Sharing the kinetic energy among the terms of the potential −4/√r + r^(3/2)

In the continuum in three dimensions, H = −∇² + V(r) (ħ = 1, mass ½), with V(r) = −4/√r + r^(3/2). Bound the lowest level E for ℓ = 0, ℓ = 4 and ℓ = 6 by splitting H into two one-term problems. Errors, in brackets, are relative to the kinetic energy.

Bounds are rounded outwards (lower ones down, upper ones up), and the scaled levels ε are rounded down. Errors come from the printed numbers.

Give each term a share x of T = −∇². The lowest level of a sum is at least the sum of the lowest levels, which by scaling are 4^(4/3) ε/x^(1/3) for −4/√r and x^(3/7) ε for r^(3/2). Each ε is the level for coefficients of unit size. It depends on λ, where the centrifugal term is (λ² − ¼)/r². Validated node counts bound ε from below. The best shares make ⟨T⟩ equal in the pieces' own ground states. Next, λ²/r² can have its own shares y, so that a piece's kinetic part is proportional to x(−d²/dr² − 1/(4r²)) + yλ²/r², and its own λ is λ√(y/x). The best y make the pieces agree on ⟨1/r²⟩ too. Moments are uncertified, as is a piece's slack, which is its energy in the true state minus its lowest level. Errors are measured from the middle of the true level's interval.

For ℓ = 0, λ = 0.5, and the true level has −1.430098 < E < −1.430097, ⟨T⟩ ≈ 1.92 and ⟨1/r²⟩ ≈ 3.06. With ε = −0.438042 and 2.70809, equal shares give −3.5043 + 2.0121, or E ≥ −1.493 (3.3%), and ⟨T⟩ ≈ 2.34 and 1.72. Shares 0.582 and 0.418 give −3.3314 + 1.8634, or E ≥ −1.468 (2.0%), with ⟨T⟩ ≈ 1.91 and 1.91, and ⟨1/r²⟩ ≈ 3.38 and 2.64. With both kinds of share:
term | x | y | own λ | ε | level | ⟨1/r²⟩ | share of slack
−4/√r | 0.5 | 0.696 | 0.58992 | −0.416195 | −3.3296 | 3.09 | 54%
r^(3/2) | 0.5 | 0.304 | 0.38987 | 2.53048 | 1.8801 | 3.09 | 46%
This sums to E ≥ −1.450 (1.0%), so y removes 47% of the error. The radial function exp(−½(r/b)²) has ⟨H⟩ ≈ 1.5/b² − 4.09106/√b + 1.27846b^(3/2). At b = 0.891 that is 1.8895 − 4.3341 + 1.0752, so E ≤ −1.369 (3.2%). The radial function exp(−½(r/b)^1.5) has ⟨H⟩ ≈ 0.8463237/b² − 3.610981/√b + 2b^(3/2). At b = 0.664 that is 1.919554 − 4.431402 + 1.082137, so E ≤ −1.42971 (0.020%).

For ℓ = 4, λ = 4.5, and the true level has 5.991808 < E < 5.991809, ⟨T⟩ ≈ 3.99 and ⟨1/r²⟩ ≈ 0.164. With ε = −0.159171 and 8.45069, equal shares give −1.273 + 6.279, or E ≥ 5.00 (25%), and ⟨T⟩ ≈ 0.849 and 5.38. Shares 0.157 and 0.843 give −1.8735 + 7.8542, or E ≥ 5.980 (0.30%), with ⟨T⟩ ≈ 3.98 and 3.99, and ⟨1/r²⟩ ≈ 0.173 and 0.163. With both kinds of share:
term | x | y | own λ | ε | level | ⟨1/r²⟩
−4/√r | 0.081 | 0.171 | 6.5383 | −0.12728 | −1.867864 | 0.164
r^(3/2) | 0.919 | 0.829 | 4.2740 | 8.14875 | 7.859032 | 0.165
This sums to E ≥ 5.99116 (0.016%), so y removes 95% of the error. The radial function r⁴ exp(−½(r/b)^1.8) has ⟨H⟩ ≈ 4.016287/b² − 2.493793/√b + 4.469484b^(3/2). At b = 1 that is 4.016287 − 2.493793 + 4.469484, so E ≤ 5.99198 (0.0043%).

For ℓ = 6, λ = 6.5, and the true level has 8.829275 < E < 8.829276, ⟨T⟩ ≈ 5.07 and ⟨1/r²⟩ ≈ 0.105. With ε = −0.127737 and 11.0528, equal shares give −1.022 + 8.212, or E ≥ 7.19 (32%), and ⟨T⟩ ≈ 0.681 and 7.04. Shares 0.111 and 0.889 give −1.68768 + 10.50928, or E ≥ 8.8216 (0.15%), with ⟨T⟩ ≈ 5.07 and 5.07, and ⟨1/r²⟩ ≈ 0.110 and 0.105. With both kinds of share:
term | x | y | own λ | ε | level | ⟨1/r²⟩
−4/√r | 0.055 | 0.118 | 9.5208 | −0.100892 | −1.684545 | 0.106
r^(3/2) | 0.945 | 0.882 | 6.2796 | 10.7715 | 10.513491 | 0.105
This sums to E ≥ 8.82894 (0.0066%), so y removes 96% of the error. The radial function r⁶ exp(−½(r/b)^1.8) has ⟨H⟩ ≈ 5.302218/b² − 2.2689322/√b + 5.804692b^(3/2). At b = 1.02 that is 5.096326 − 2.246578 + 5.979701, so E ≤ 8.82945 (0.0034%).